Diffusion coefficient of an exclusion process with longer or concerted jumps

Each site of an infinite chain is empty (0) or holds a particle (1). Strings of adjacent sites change at these rates:
0100 ⇌ 0010: 2 both ways
0101 ⇌ 0011: 1 both ways
1100 ⇌ 1010: 1 both ways
1101 ⇌ 1011: 2 both ways
1100 ⇌ 0011: 2 both ways
In equilibrium the sites are independent, and 0, 1 have probabilities 1/2, 1/2. Particles are conserved, so there is no gap: if nothing else is conserved, hydrodynamics predicts that a wave of small wave number k relaxes at the rate Dk². Bound the Green–Kubo coefficient D.

Bounds are rounded outwards (lower ones down, upper ones up). Percentages come from the printed bounds, and the one after “at least” is rounded down.

The density is 1/2, and the particle number's variance per site is χ = 1/4. By the Varadhan–Spohn formula, Dχ is the infimum of ΣPc(d + δG)². The sum is over the forward moves, of probability P, rate c and particle displacement d, and δG is the change in any weighted count G of local patterns. G = 0 gives Dχ ≤ (1/16)(2) + (1/16) + (1/16) + (1/16)(2) + (1/16)(2)(16) = 19/8, so D ≤ 19/2.

Upper bounds. Let N count a pattern, with * for any site. Scaling one count optimally removes b²/A, where b = ΣPc·d·δG and A = ΣPc·δG². For G = N(1*11) − N(11*1), the flux Pc splits by (d, δG) as (1, −1): 9/128, (1, 0): 3/16, (1, 1): 13/128, (1, 2): 1/64, (4, −2): 1/128, (4, −1): 3/64, (4, 0): 9/128. The distinct gains from a pattern of up to 4 sites that contains no 0, alone or less its mirror image:
G | b | A | D ≤
N(1*11) | −3/32 | 17/64 | 9.368
N(1*11) − N(11*1) | −3/16 | 5/16 | 9.050

Lower bounds. Take other reversible rates a, of either sign, on the same moves, such that forward minus backward rates in a window equal h(window less its last site) − h(window less its first). Then ΣPa·δG = 0 for every G, and Cauchy–Schwarz gives Dχ ≥ (ΣPad)²/Σ(Pa²/c).
With each rule padded to 4 sites, take a = 1 for 0100→0010, 1 for 1101→1011, 2 for 1100→0011, and otherwise 0. Then h = [*1*] + [*11] + [1*1] + [11*] − 2[111], where brackets test a pattern. So Dχ ≥ (5/8)²/(3/16), and D ≥ 25/3.
With each rule padded to 6 sites, take a = 6 for 001000→000100, 8 for 001001→000101, 8 for 101000→100100, 10 for 101001→100101, 1 for 001010→000110, −1 for 001011→000111, 3 for 101010→100110, 1 for 101011→100111, 1 for 011000→010100, 3 for 011001→010101, −1 for 111000→110100, 1 for 111001→110101, 10 for 011010→010110, 8 for 011011→010111, 8 for 111010→110110, 6 for 111011→110111, 18 for 011000→000110, 18 for 011001→000111, 18 for 111000→100110, 18 for 111001→100111. Then h = 6[**1**] + 2[**1*1] + 13[**11*] − 4[**111] − 2[*1**1] + 7[*1*1*] + 4[*1*11] + 13[*11**] − 22[*111*] − 2[1**1*] + 2[1*1**] + 4[11*1*] − 4[111**]. So Dχ ≥ (45/8)²/(117/8), and D ≥ 225/26.

Optimizing over all patterns, or all such rates, within a window:
sites | independent choices of a | D ≥ | D ≤ | seconds
2 | – | – | 9.500 | <0.01
3 | – | – | 9.500 | <0.01
4 | 3 | 8.374 | 9.050 | <0.01
5 | – | – | 9.027 | 0.02
6 | 6 | 8.656 | 9.007 | 0.07
7 | – | – | 8.997 | 0.4
8 | 16 | 8.858 | 8.994 | 1
10 | 54 | 8.953 | – | 1

So 8.953 ≤ D ≤ 8.994, a width of 0.46% of the upper bound. The uncorrelated estimate G = 0 is too high by at least 5.6%. With the same rates at other densities (a on 8 sites, G on 7):
density | bound from G = 0 | D ≥ | D ≤
1/10 | 4.700 | 4.622 | 4.635
1/4 | 7.625 | 7.273 | 7.342
3/4 | 7.625 | 7.273 | 7.342
9/10 | 4.700 | 4.622 | 4.635